Anisotropic two-photon Rabi model: which of two sectors lies lower

A doublet (σz = ±1, σ₊ = σ₋† = |↑⟩⟨↓|) couples to an untruncated oscillator a. In units of a's quantum,
H = a†a + 0.1σz + 0.3(a²σ₊ + a†²σ₋) + 0.25(a†²σ₊ + a²σ₋).
E₁ is the lowest energy among the states that H connects to |0,↓⟩ (no quanta), and E₂ the same for |1,↓⟩. Enclose E₂ − E₁.

Bounds are rounded outwards (lower ones down, upper ones up), and pivots are rounded down. Gaps come from the printed numbers.

First sector. a²σ₊ annihilates |0,↓⟩, and a†²σ₊ and a†²σ₋ alternately generate |0,↓⟩, |2,↑⟩, |4,↓⟩, |6,↑⟩, |8,↓⟩, …. In this chain d(n) = ⟨n|H|n⟩ and β(n) = ⟨n−1|H|n⟩², counting sites from 0.
|4j,↓⟩: d(2j) = 4j − 0.1, β(2j) = 0.09(4j)(4j−1).
|4j+2,↑⟩: d(2j+1) = (4j+2) + 0.1 = 4j + 2.1, β(2j+1) = 0.0625(4j+2)(4j+1).
Thus d = −0.1, 2.1, 3.9, 6.1, 7.9, 10.1, 11.9, 14.1, … and β = 0, 0.125, 1.08, 1.875, 5.04, 5.625, 11.88, 11.375, ….

Second sector. a²σ₊ annihilates |1,↓⟩, and a†²σ₊ and a†²σ₋ alternately generate |1,↓⟩, |3,↑⟩, |5,↓⟩, |7,↑⟩, |9,↓⟩, ….
|4j+1,↓⟩: d(2j) = (4j+1) − 0.1 = 4j + 0.9, β(2j) = 0.09(4j+1)(4j).
|4j+3,↑⟩: d(2j+1) = (4j+3) + 0.1 = 4j + 3.1, β(2j+1) = 0.0625(4j+3)(4j+2).
Thus d = 0.9, 3.1, 4.9, 7.1, 8.9, 11.1, 12.9, 15.1, … and β = 0, 0.375, 1.8, 2.625, 6.48, 6.875, 14.04, 13.125, ….

In the first sector, ψ = (50, −9, 2, −1) has Σψ² = 2586 and Σdψ² = −250 + 170.1 + 15.6 + 6.1 = −58.2, and the links subtract 2(450√0.125 + 18√1.08 + 2√1.875) ≥ 361, so ⟨H⟩ ≤ (−58.2 − 361)/2586 ≤ −0.162. For any weight q > 0, a link can lower the energy by at most qψ(n)² + (β/q)ψ(n−1)², by a completed square. So H ≥ diag R, with R(n) = d(n) − q(n) − β(n+1)/q(n+1) and q(0) = 0. In the second sector, q(2j) = 0.625(4j+1) and q(2j+1) = 0.625(4j+3) give, for n ≥ 1,
R(2j) = 4j + 0.9 − 0.625(4j+1) − 0.1(4j+2) = 1.1j + 0.075,
R(2j+1) = 4j + 3.1 − 0.625(4j+3) − 0.144(4j+4) = 0.924j + 0.649.
Beyond site 3, R(n) ≥ R(4) = 2.275 ≥ x = 0.702, so there the pivots of H − x, eliminated inwards by p(n) = d(n) − x − β(n+1)/p(n+1), are at least q(n). From q(4) = 5.625, rounding down:
p(3): 6.398 − 6.48/5.625 → 5.246
p(2): 4.198 − 2.625/5.246 → 3.697
p(1): 2.398 − 1.8/3.697 → 1.911
p(0): 0.198 − 0.375/1.911 → 0.001
All are positive, so E₂ ≥ 0.702 > −0.162 ≥ E₁.

Conversely, for E₂, ψ = (50, −16, 6, −1) has Σψ² = 2793 and Σdψ² = 2250 + 793.6 + 176.4 + 7.1 = 3227.1, and the links subtract 2(800√0.375 + 96√1.8 + 6√2.625) ≥ 1256.8, so ⟨H⟩ ≤ (3227.1 − 1256.8)/2793 ≤ 0.706. For E₁, q(2j) = 0.625(4j) and q(2j+1) = 0.625(4j+2) give
R(2j) = 4j − 0.1 − 0.625(4j) − 0.1(4j+1) = 1.1j − 0.2,
R(2j+1) = 4j + 2.1 − 0.625(4j+2) − 0.144(4j+3) = 0.924j + 0.418.
Beyond site 3, R(n) ≥ R(4) = 2 ≥ x = −0.165, and from q(4) = 5:
p(3): 6.265 − 5.04/5 → 5.257
p(2): 4.065 − 1.875/5.257 → 3.708
p(1): 2.265 − 1.08/3.708 → 1.973
p(0): 0.065 − 0.125/1.973 → 0.001
Hence 0.864 ≤ E₂ − E₁ ≤ 0.706 + 0.165 = 0.871.

With more digits, and the two gaps' sum relative to the splitting of about 0.867:
last site kept | E₁ | E₂ | both gaps/splitting | decided | time
1 | [−0.169, −0.155] | [0.694, 0.742] | 0.072 | yes | 8 ms
2 | [−0.1638, −0.1626] | [0.7023, 0.7089] | 0.0090 | yes | 9 ms
3 | [−0.16339, −0.16324] | [0.7036, 0.7047] | 0.0014 | yes | 6 ms
4 | [−0.163340, −0.163328] | [0.70387, 0.70399] | 1.5e-4 | yes | 7 ms
5 | [−0.1633361, −0.1633347] | [0.703901, 0.703918] | 2.1e-5 | yes | 8 ms
So 0.867235 ≤ E₂ − E₁ ≤ 0.867255 from the last row, against 1 without the coupling. The last row's upper states have ⟨a†a⟩ ≈ 0.0726 and ⟨σz⟩ ≈ −0.938, against ⟨a†a⟩ ≈ 1.24 and ⟨σz⟩ ≈ −0.814 (uncertified).

With the couplings scaled by λ:
λ | E₂ − E₁
0.25 | [0.992, 0.993]
0.5 | [0.970, 0.971]
0.75 | [0.930, 0.931]
1 | [0.867, 0.868]
1.25 | [0.770, 0.771]
1.5 | [0.614, 0.615]